Ranking five arrangements of Li₂⁴⁺ beside a charge −1/2 at R = 1.25 bohr

Two electrons move in the continuum around fixed charges Z = 3, 3 and −1/2, with X negative. In atomic units Ĥ is the sum of h = −∇²/2 − ΣZ/r for each electron and the Coulomb energies among the electrons and among the centres. With R = 1.25, the shapes are:
(a) Li(1), X and Li(2) lie on a line in that order, with spacing R (D∞h)
(b) Li(1), Li(2) and X lie on a line in that order, with spacing R (C∞v)
(c) Li(1) and Li(2) are each a distance R from X, at an angle of 90° (C2v, in the yz plane)
(d) Li(1) and Li(2) are each a distance R from X, at an angle of 120° (C2v, in the yz plane)
(e) Li(1), Li(2) and X form an equilateral triangle of side R (C2v, in the yz plane)
How are their lowest singlets and triplets ordered?

Bounds are rounded outwards (lower ones down, upper ones up). Widths come from the printed bounds.

Each shape's own Coulomb energy, and certified bounds on its lowest one-electron levels, are:

shape | centres' energy | lower bounds on the levels of h
(a) | −2·(3/2)/1.25 + 9/2.5 = 1.2 | 1σg −5.324, 1σu −5.282, 2σg −2.214
(b) | −(3/2)/1.25 + 9/1.25 − (3/2)/2.5 = 5.4 | 1σ −7.100, 2σ −5.981, 1π −2.989
(c) | −2·(3/2)/1.25 + 9/1.7678 ≈ 2.691 | 1a₁ −5.959, 1b₂ −5.649, 2a₁ −2.503
(d) | −2·(3/2)/1.25 + 9/2.165 ≈ 1.757 | 1a₁ −5.546, 1b₂ −5.437, 2a₁ −2.381
(e) | −2·(3/2)/1.25 + 9/1.25 = 4.8 | 1a₁ −6.964, 1b₂ −5.903, 1b₁ −2.893

The electrons' repulsion is positive, so filling those levels gives a lower bound, called bare. Bazley's bound restores part of the repulsion, by the Cauchy–Schwarz inequality 1/r₁₂ ≥ (Q r₁₂ Q)⁻¹ on a set Q of orbital pairs. Correlated Gaussians give the upper bound. If that lies below Bazley's bound ρ on the next level of the same symmetry (or a later one, if several are treated together), their residual, weighted by the inverse kinetic energy, gives a third lower bound (Temple and Lehmann). The lowest singlet has no node and so is totally symmetric, while for other spins the lower bounds are taken over every symmetry and Gaussians are tried in the likeliest. The leading configurations' weights are uncertified. Energies below include the centres' own, unrounded. Each enclosure's width is divided by the difference between the table's highest and lowest upper bounds, and braces group overlapping enclosures.

singlet | lowest found | bare | Bazley | best enclosure | width
(a) | ¹Σg⁺ (1σg)² 53% | −9.448 | −9.007 | [−9.0037811, −9.0037708] | 0.00070%
(b) | ¹Σ⁺ (1σ)² 94% | −8.800 | −7.595 | [−7.5398395, −7.5397905] | 0.0033%
(c) | ¹A₁ (1a₁)² 73% | −9.227 | −8.426 | [−8.4120864, −8.4120687] | 0.0012%
(d) | ¹A₁ (1a₁)² 59% | −9.336 | −8.772 | [−8.7661703, −8.7661236] | 0.0032%
(e) | ¹A₁ (1a₁)² 94% | −9.128 | −7.942 | [−7.8877309, −7.8877164] | 0.00099%

So (a) < (d) < (c) < (e) < (b), with (a) the lowest of these by at least 0.2376005. Of 10 comparisons with the upper bounds, the bare bounds settle 1, Bazley's 10 and the best 10. Without the centres' energy the order is (b) < (e) < (c) < (d) < (a).

triplet | lowest found | bare | Bazley | best enclosure | width
(a) | ³Σu⁺ 1σg 1σu over 99% | −9.406 | −9.006 | [−9.00223701, −9.00223434] | 0.00012%
(b) | ³Σ⁺ 1σ 2σ over 99% | −7.681 | −6.880 | [−6.8662221, −6.8662040] | 0.00085%
(c) | ³B₂ 1a₁ 1b₂ over 99% | −8.917 | −8.341 | [−8.3341735, −8.3341607] | 0.00060%
(d) | ³B₂ 1a₁ 1b₂ over 99% | −9.227 | −8.761 | [−8.75585308, −8.75584420] | 0.00042%
(e) | ³B₂ 1a₁ 1b₂ over 99% | −8.067 | −7.274 | [−7.2616889, −7.2616680] | 0.00098%

So (a) < (d) < (c) < (e) < (b), with (a) the lowest of these by at least 0.24638126. Of 10 comparisons with the upper bounds, the bare bounds settle 7, Bazley's 10 and the best 10. Without the centres' energy the order is (b) < (e) < (c) < (d) < (a).